Critical couplings of the tail 1/r⁶ + 4/r¹² outside a hard core, from Birman–Schwinger traces

In the continuum in three dimensions, H = −∇² − g v(r) (ħ = 1, mass ½), with v(r) = 1/r⁶ + 4/r¹² outside a hard core at r = 1, where the wavefunction vanishes. Bound states with ℓ = 3 appear at couplings g₁ < g₂ < …. Bound the first two from the sums Tₙ = Σⱼ gⱼ⁻ⁿ, then repeat for ℓ = 4 and for ℓ = 5.

Bounds are rounded outwards (lower ones down, upper ones up). Percentages come from the printed numbers.

At zero energy the decaying radial function is f/r⁴, with f″ − 6f′/r = −g v f and f(∞) = 1. It fits the core when the Jost function D(g) = f(1) vanishes. In f = Σ(−g)ⁿfₙ, with f₀ = 1, the step from v fₙ to fₙ₊₁ turns r^(−p) into r^(2−p)/((p − 2)(p + 5)). With D = Σ(−g)ⁿdₙ:

v f₀ = 1/r⁶ + 4/r¹²
f₁ = 1/(44r⁴) + 2/(85r¹⁰)
d₁ = 1/44 + 2/85 = 173/3740 ≈ 0.04625668
v f₁ = 1/(44r¹⁰) + 107/(935r¹⁶) + 8/(85r²²)
f₂ = 1/(5280r⁸) + 107/(274890r¹⁴) + 2/(11475r²⁰)
d₂ = 1/5280 + 107/274890 + 2/11475 = 149021/197920800 ≈ 0.0007529325
d₃ ≈ 6.334235×10⁻⁶, d₄ ≈ 3.270031×10⁻⁸, d₅ ≈ 1.143930×10⁻¹⁰, d₆ ≈ 2.893962×10⁻¹³

Decimals are shown rounded, and later steps use unrounded values. D is the determinant Π(1 − g/gⱼ) of a positive kernel, so T₁ = d₁, T₂ = d₁T₁ − 2d₂, and so on by Newton's identities:

T₂ = 29929/13987600 − 149021/98960400 = 586457/925279740 ≈ 0.0006338159
T₃ ≈ 0.00002931822 − 0.00003482816 + 0.00001900271 ≈ 0.00001349277
T₄ ≈ 6.241307×10⁻⁷ − 4.772206×10⁻⁷ + 2.930007×10⁻⁷ − 1.308012×10⁻⁷ ≈ 3.091096×10⁻⁷
T₅ ≈ 7.213339×10⁻⁹, T₆ ≈ 1.692219×10⁻¹⁰

Positivity means Tₙ^(−1/n) < g₁ < Tₙ₋₁/Tₙ. By Bonferroni's inequalities, the first zero of D cut off at order n is a lower bound for odd n and an upper one for even n. A validated node count gives 42.52728 < g₁ < 42.52729, and brackets give each printed bound's relative error, from the middle of that interval.

n | Tₙ^(−1/n) | Tₙ₋₁/Tₙ | zero at order n
1 | 21.6 (49%) | none | 21.6 (49%)
2 | 39.7 (6.6%) | 73.0 (72%) | none
3 | 42.00 (1.2%) | 47.0 (11%) | 36.9 (13%)
4 | 42.41 (0.28%) | 43.7 (2.8%) | 45.1 (6.0%)
5 | 42.498 (0.069%) | 42.86 (0.78%) | 42.33 (0.46%)
6 | 42.5197 (0.018%) | 42.627 (0.23%) | 42.544 (0.039%)

Four traces also define a 2×2 Ritz problem, (T₁ − gT₂)(T₃ − gT₄) = (T₂ − gT₃)², or g² − 414.4934g + 16042.36 = 0. Its roots G₁ ≈ 43.2076 and G₂ ≈ 371.29 give g₁ ≤ 43.21, 1.7 times closer than T₃/T₄, and g₂ ≤ 372. Taking G₂⁻⁴ ≈ 5.26×10⁻¹¹ out of T₄ raises that trace's bound from 42.4103 to g₁ ≥ 42.4121, which removes 1.5% of its error. Taking G₁⁻² ≈ 0.00053565 out of T₂ gives g₂ ≥ 100, which is 25% below the node count's g₂ ≈ 133.44.

For ℓ = 4, the divisor is (p − 2)(p + 7):
v f₀ = 1/r⁶ + 4/r¹²
f₁ = 1/(52r⁴) + 2/(95r¹⁰)
d₁ = 1/52 + 2/95 = 199/4940 ≈ 0.04028340
v f₁ = 1/(52r¹⁰) + 121/(1235r¹⁶) + 8/(95r²²)
f₂ = 1/(7072r⁸) + 121/(397670r¹⁴) + 2/(13775r²⁰)
d₂ = 1/7072 + 121/397670 + 2/13775 ≈ 0.0005908657
d₃ ≈ 4.567434×10⁻⁶, d₄ ≈ 2.194789×10⁻⁸
T₂ = 39601/24403600 − 9267199/7842052400 ≈ 0.0004410211
T₃ ≈ 0.000017765828 − 0.000023802078 + 0.000013702301 ≈ 7.666051×10⁻⁶
T₄ ≈ 3.088146×10⁻⁷ − 2.605842×10⁻⁷ + 1.839918×10⁻⁷ − 8.77916×10⁻⁸ ≈ 1.444306×10⁻⁷
Then g² − 494.5144g + 23194.19 = 0, so 51.29 ≤ g₁ ≤ 52.48 and, from T₂, 113 ≤ g₂ ≤ 443.

For ℓ = 5, the divisor is (p − 2)(p + 9):
v f₀ = 1/r⁶ + 4/r¹²
f₁ = 1/(60r⁴) + 2/(105r¹⁰)
d₁ = 1/60 + 2/105 = 1/28 ≈ 0.03571429
v f₁ = 1/(60r¹⁰) + 3/(35r¹⁶) + 8/(105r²²)
f₂ = 1/(9120r⁸) + 3/(12250r¹⁴) + 2/(16275r²⁰)
d₂ = 1/9120 + 3/12250 + 2/16275 = 55117/115444000 ≈ 0.0004774349
d₃ ≈ 3.418767×10⁻⁶, d₄ ≈ 1.538630×10⁻⁸
T₂ = 1/784 − 55117/57722000 = 661/2061500 ≈ 0.0003206403
T₃ = 661/57722000 − 55117/3232432000 + 40798326787/3977879305680000 ≈ 4.656492×10⁻⁶
T₄ ≈ 1.6630330×10⁻⁷ − 1.5308489×10⁻⁷ + 1.2209882×10⁻⁷ − 6.154521×10⁻⁸ ≈ 7.377202×10⁻⁸
Then g² − 579.1206g + 32207.75 = 0, so 60.68 ≤ g₁ ≤ 62.4 and, from T₂, 125 ≤ g₂ ≤ 517.

In these two cases node counts give g₁ ≈ 51.476 and 60.939, and g₂ ≈ 152.40 and 171.64, so g₂/g₁ goes from 3.14 to 2.96 and 2.82. Bargmann's 1/T₁ now falls short of g₁ by 52% and 54%, and T₂^(−1/2) by 7.5% and 8.4%. Since 62.4 < 100, the first ℓ = 5 level binds before the second ℓ = 3 level.